Density-matrix bounds for the ozone radical cation (O₃⁺) as O1–O2–O3 bends, (9e, 8o)

The model geometry is C2v, with these bond lengths in Å: O1–O2, O2–O3 1.19. Angle: O1–O2–O3 136°. From there the angle O1–O2–O3 is set to θ = 90°, 105°, 120°, 135°, 150°, 165° and 180°. At each point H is the Coulomb Hamiltonian of 9 electrons in the 8 natural orbitals of a ²A₁ CASSCF/def2-SVP solution, with 7 inner orbitals (4 a₁, 1 b₁, 2 b₂) kept full. The orbitals are instead those of ²B₂ at 90 and 105°. This finite model is defined by its integrals in double precision, and its lower bounds say nothing about the continuum.

Orbitals at 135° (C2v labels; main atomic weights):
1 (a₁): in-plane π(O–O); O2 2p 46%, O1/O3 2p 43%
2 (b₂): σ(O–O); O1/O3 2p 55%, O2 2p 43%
3 (b₂): nonbonding; O1/O3 2p 99%
4 (a₂): nonbonding π; O1/O3 2p 100%
5 (a₁): in-plane π*(O–O); O1/O3 2p 79%, O2 2p 14%
6 (b₁): π*(O–O); O1/O3 2p 68%, O2 2p 29%
7 (a₁): σ*(O–O); O1/O3 2p 47%, O2 2s 23%
8 (b₂): σ*(O–O); O2 2p 42%, O1/O3 2p 39%

E(θ) is H's lowest doublet eigenvalue, in millihartree (mEh) from −223.571 hartree. The correlation energy will mean its depth below Φ, the high-spin determinant of these orbitals with most weight in that state. How do the lower bounds hold up along this path, and what do they prove about its shape?

Energy bounds are rounded outwards (lower ones down, upper ones up). The gaps and percentages that follow come from the printed numbers.

⟨H⟩ is linear in the one- and two-electron density matrices (the moments), so its minimum under conditions that every state obeys is a lower bound, here certified in interval arithmetic. The minimizing moments are called the optimum. With annihilators a, occupations n = a†a and their total N, ⟨B†B⟩ ≥ 0 for any linear combination B of monomials aa (D), a†a† (Q) or a†a (G). For aaa (T1) or a†aa (T2), the three-electron terms cancel in ⟨B†B + BB†⟩ ≥ 0. With S_z = S = 1/2, the sum rules are ⟨X(N↑ − 5)⟩ = ⟨X(N↓ − 4)⟩ = ⟨XS₊⟩ = 0 for X = 1 or a†a.

Full CI gives the trial state Ψ, which is numerically exact, so the gaps below are the lower bounds' own slack.
θ | state | natural occupations | weight of Φ | correlation energy | E ≤
90° | ²B₂ | 1.97 1.97 1.93 1.81 1.06 0.19 0.04 0.03 | 0.85 | 225 | −185.25
105° | ²B₂ | 1.97 1.97 1.91 1.83 1.07 0.18 0.04 0.04 | 0.84 | 236 | −223.97
120° | ²A₁ | 1.98 1.96 1.91 1.81 1.07 0.19 0.04 0.03 | 0.84 | 243 | −228.57
135° | ²A₁ | 1.98 1.96 1.92 1.82 1.05 0.18 0.05 0.03 | 0.85 | 240 | −239.82
150° | ²A₁ | 1.98 1.96 1.93 1.82 1.05 0.18 0.06 0.03 | 0.85 | 236 | −226.77
165° | ²A₁ | 1.98 1.96 1.94 1.83 1.04 0.18 0.06 0.02 | 0.86 | 226 | −200.94
180° | ²A₁ | 1.98 1.96 1.95 1.83 1.05 0.17 0.04 0.02 | 0.87 | 209 | −179.99

Lower bounds, with each gap as a share of the correlation energy:
θ | DQ | DQG | DQG+T1 | DQG+T1+T2
90° | −1576 (618%) | −213.2 (12%) | −199.92 (6.5%) | −188.62 (1.5%)
105° | −1673 (614%) | −254.8 (13%) | −240.92 (7.2%) | −227.95 (1.7%)
120° | −1732 (619%) | −263.1 (14%) | −247.96 (8.0%) | −232.87 (1.8%)
135° | −1787 (645%) | −271.2 (13%) | −257.84 (7.5%) | −243.51 (1.5%)
150° | −1815 (673%) | −256.8 (13%) | −244.17 (7.4%) | −229.96 (1.4%)
165° | −1806 (710%) | −229.8 (13%) | −217.60 (7.4%) | −203.74 (1.2%)
180° | −1724 (739%) | −205.4 (12%) | −194.50 (6.9%) | −182.38 (1.1%)
mean seconds | 0.3 | 0.5 | 1.1 | 9.4

Next is the DQG optimum, uncertified. An eigenvalue is the least value of a condition's mean square over B with coefficients of norm 1 (– if above −10⁻⁵). At 120°, 165° and 180° another doublet is so close that the optimum may resemble a mixture of states.
θ | DQG gap | largest difference from Ψ's occupations | T1 eigenvalue | T2 eigenvalue | gap closed by T1
90° | 27.95 | 0.064 | −0.021 | −0.029 | 48%
105° | 30.83 | 0.067 | −0.025 | −0.031 | 45%
120° | 34.53 | 0.084 | −0.025 | −0.032 | 44%
135° | 31.38 | 0.058 | −0.018 | −0.026 | 43%
150° | 30.03 | 0.055 | −0.014 | −0.025 | 42%
165° | 28.86 | 0.058 | −0.013 | −0.025 | 42%
180° | 25.41 | 0.053 | −0.018 | −0.022 | 43%

At 120°, where the DQG gap is largest in mEh, Ψ has the leading weights |22221000⟩ 0.836, |22112100⟩ 0.057, |22201200⟩ 0.050 (digits are occupations of that point's natural orbitals, in order). The DQG optimum violates T1, for example on orbitals 3 [nonbonding], 4 [nonbonding π], 5 [in-plane π*(O–O)] and 6 [π*(O–O)]. Take B₁ = a₄↓a₄↑a₃↓, B₂ = a₆↓a₆↑a₃↓ and B₃ = a₆↓a₅↓a₄↑ (braces are anticommutators).
rounded mean of | Ψ | DQG
{B₁†, B₁} = n₃↓n₄↑n₄↓ + (1−n₃↓)(1−n₄↑)(1−n₄↓) = 1 − n₃↓ − n₄↑ − n₄↓ + n₃↓n₄↑ + n₃↓n₄↓ + n₄↑n₄↓ | 0.861 | 0.778
{B₂†, B₂} = n₃↓n₆↑n₆↓ + (1−n₃↓)(1−n₆↑)(1−n₆↓) | 0.065 | 0.127
{B₃†, B₃} = n₄↑n₅↓n₆↓ + (1−n₄↑)(1−n₅↓)(1−n₆↓) | 0.019 | 0.018
{B₁†, B₂} = [n₃↓ + (1−n₃↓)]a†₄↑a†₄↓a₆↓a₆↑ = a†₄↑a†₄↓a₆↓a₆↑ | −0.218 | −0.246
{B₁†, B₃} = −[n₄↑ + (1−n₄↑)]a†₃↓a†₄↓a₆↓a₅↓ = −a†₃↓a†₄↓a₆↓a₅↓ | 0.110 | 0.130
{B₂†, B₃} = [n₆↓ + (1−n₆↓)]a†₃↓a†₆↑a₅↓a₄↑ = a†₃↓a†₆↑a₅↓a₄↑ | −0.031 | −0.014
For B = B₁ + B₂ − 3B₃, the last column gives ⟨B†B + BB†⟩ = 0.778 + 0.127 + 9×0.018 − 2×0.246 − 6×0.130 + 6×0.014 = −0.121, against 0.187 in Ψ. Alone, this 3×3 block gains next to nothing.

That optimum also violates T2, for example on orbitals 3 [nonbonding], 4 [nonbonding π], 5 [in-plane π*(O–O)] and 6 [π*(O–O)]. Take B₁ = a†₅↓a₄↓a₄↑ and B₂ = a†₃↓a₆↓a₄↑.
rounded mean of | Ψ | DQG
{B₁†, B₁} = n₄↑n₄↓(1−n₅↓) + (1−n₄↑)(1−n₄↓)n₅↓ = n₅↓ + n₄↑n₄↓ − n₄↑n₅↓ − n₄↓n₅↓ | 0.863 | 0.782
{B₂†, B₂} = (1−n₃↓)n₄↑n₆↓ + n₃↓(1−n₄↑)(1−n₆↓) | 0.020 | 0.016
{B₁†, B₂} = −[n₄↑ + (1−n₄↑)]a†₃↓a†₄↓a₆↓a₅↓ = −a†₃↓a†₄↓a₆↓a₅↓ | 0.110 | 0.130
In the last column the cross term's size exceeds the Cauchy–Schwarz limit √(0.782×0.016) = 0.112. For B = B₁ − 5B₂, ⟨B†B + BB†⟩ = 0.782 + 25×0.016 − 10×0.130 = −0.118, against 0.263 in Ψ. Alone, this 2×2 block gains next to nothing.

At 135°, Ψ has the leading weights |22221000⟩ 0.848, |22201200⟩ 0.051, |22112100⟩ 0.041. The DQG optimum violates T1, for example on orbitals 2 [σ(O–O)], 3 [nonbonding], 5 [in-plane π*(O–O)] and 8 [σ*(O–O)]. Take B₁ = a₈↓a₅↓a₃↓ and B₂ = a₈↓a₅↓a₂↓.
rounded mean of | Ψ | DQG
{B₁†, B₁} = n₃↓n₅↓n₈↓ + (1−n₃↓)(1−n₅↓)(1−n₈↓) = 1 − n₃↓ − n₅↓ − n₈↓ + n₃↓n₅↓ + n₃↓n₈↓ + n₅↓n₈↓ | 0.007 | 0.010
{B₂†, B₂} = n₂↓n₅↓n₈↓ + (1−n₂↓)(1−n₅↓)(1−n₈↓) | 0.006 | 0.000
{B₁†, B₂} = [n₅↓n₈↓ − (1−n₅↓)(1−n₈↓)]a†₃↓a₂↓ = −(1 − n₅↓ − n₈↓)a†₃↓a₂↓ | −0.005 | −0.009
In the last column B₂ has a mean square of about zero, which by Cauchy–Schwarz leaves no room for such a cross term. For B = B₁ + B₂, ⟨B†B + BB†⟩ = 0.010 + 0.000 − 2×0.009 = −0.008, against 0.003 in Ψ. Alone, this 2×2 block gives E ≥ −271.0, closing 0.6% of the gap.

That optimum also violates T2, for example on orbitals 3 [nonbonding], 4 [nonbonding π], 5 [in-plane π*(O–O)] and 6 [π*(O–O)]. Take B₁ = a†₄↑a₆↓a₅↓ and B₂ = a†₄↑a₄↓a₃↓.
rounded mean of | Ψ | DQG
{B₁†, B₁} = (1−n₄↑)n₅↓n₆↓ + n₄↑(1−n₅↓)(1−n₆↓) = n₄↑ − n₄↑n₅↓ − n₄↑n₆↓ + n₅↓n₆↓ | 0.874 | 0.842
{B₂†, B₂} = n₃↓(1−n₄↑)n₄↓ + (1−n₃↓)n₄↑(1−n₄↓) | 0.017 | 0.012
{B₁†, B₂} = [(1−n₄↑) + n₄↑]a†₅↓a†₆↓a₄↓a₃↓ = a†₅↓a†₆↓a₄↓a₃↓ | −0.101 | −0.124
In the last column the cross term's size exceeds the Cauchy–Schwarz limit √(0.842×0.012) = 0.101. For B = B₁ + 6B₂, ⟨B†B + BB†⟩ = 0.842 + 36×0.012 − 12×0.124 = −0.214, against 0.274 in Ψ. Alone, this 2×2 block gains next to nothing.

At 180°, Ψ has the leading weights |22221000⟩ 0.867, |22201200⟩ 0.056, |22112100⟩ 0.028. The DQG optimum violates T1, for example on orbitals 1 [σ(O–O)], 4 [nonbonding π] and 6 [π*(O–O)]. Take B₁ = a₆↓a₁↓a₁↑ and B₂ = a₆↓a₄↓a₄↑.
rounded mean of | Ψ | DQG
{B₁†, B₁} = n₁↑n₁↓n₆↓ + (1−n₁↑)(1−n₁↓)(1−n₆↓) = 1 − n₁↑ − n₁↓ − n₆↓ + n₁↑n₁↓ + n₁↑n₆↓ + n₁↓n₆↓ | 0.081 | 0.086
{B₂†, B₂} = n₄↑n₄↓n₆↓ + (1−n₄↑)(1−n₄↓)(1−n₆↓) | 0.001 | −0.001
{B₁†, B₂} = [n₆↓ + (1−n₆↓)]a†₁↑a†₁↓a₄↓a₄↑ = a†₁↑a†₁↓a₄↓a₄↑ | 0.004 | 0.019
The last column's −0.001 for B₂ is already impossible, and the cross term makes it worse. For B = B₁ − 3B₂, ⟨B†B + BB†⟩ = 0.086 − 9×0.001 − 6×0.019 = −0.037, against 0.066 in Ψ. Alone, this 2×2 block gains next to nothing.

One point's lower bound and another's upper bound enclose E(180°) − E(135°), which the trial energies put at 59.83.
conditions | at least | at most | width over that
DQG | −205.4 − (−239.82) = 34.42 | −179.99 − (−271.2) = 91.21 | 95%
DQG+T1 | −194.50 − (−239.82) = 45.32 | −179.99 − (−257.84) = 77.85 | 54%
DQG+T1+T2 | −182.38 − (−239.82) = 57.44 | −179.99 − (−243.51) = 63.52 | 10%
DQG+T1+T2 proves that 135° is the lowest of these points in this orbital space, whereas DQG+T1 cannot rule out 105°, 120° or 150°.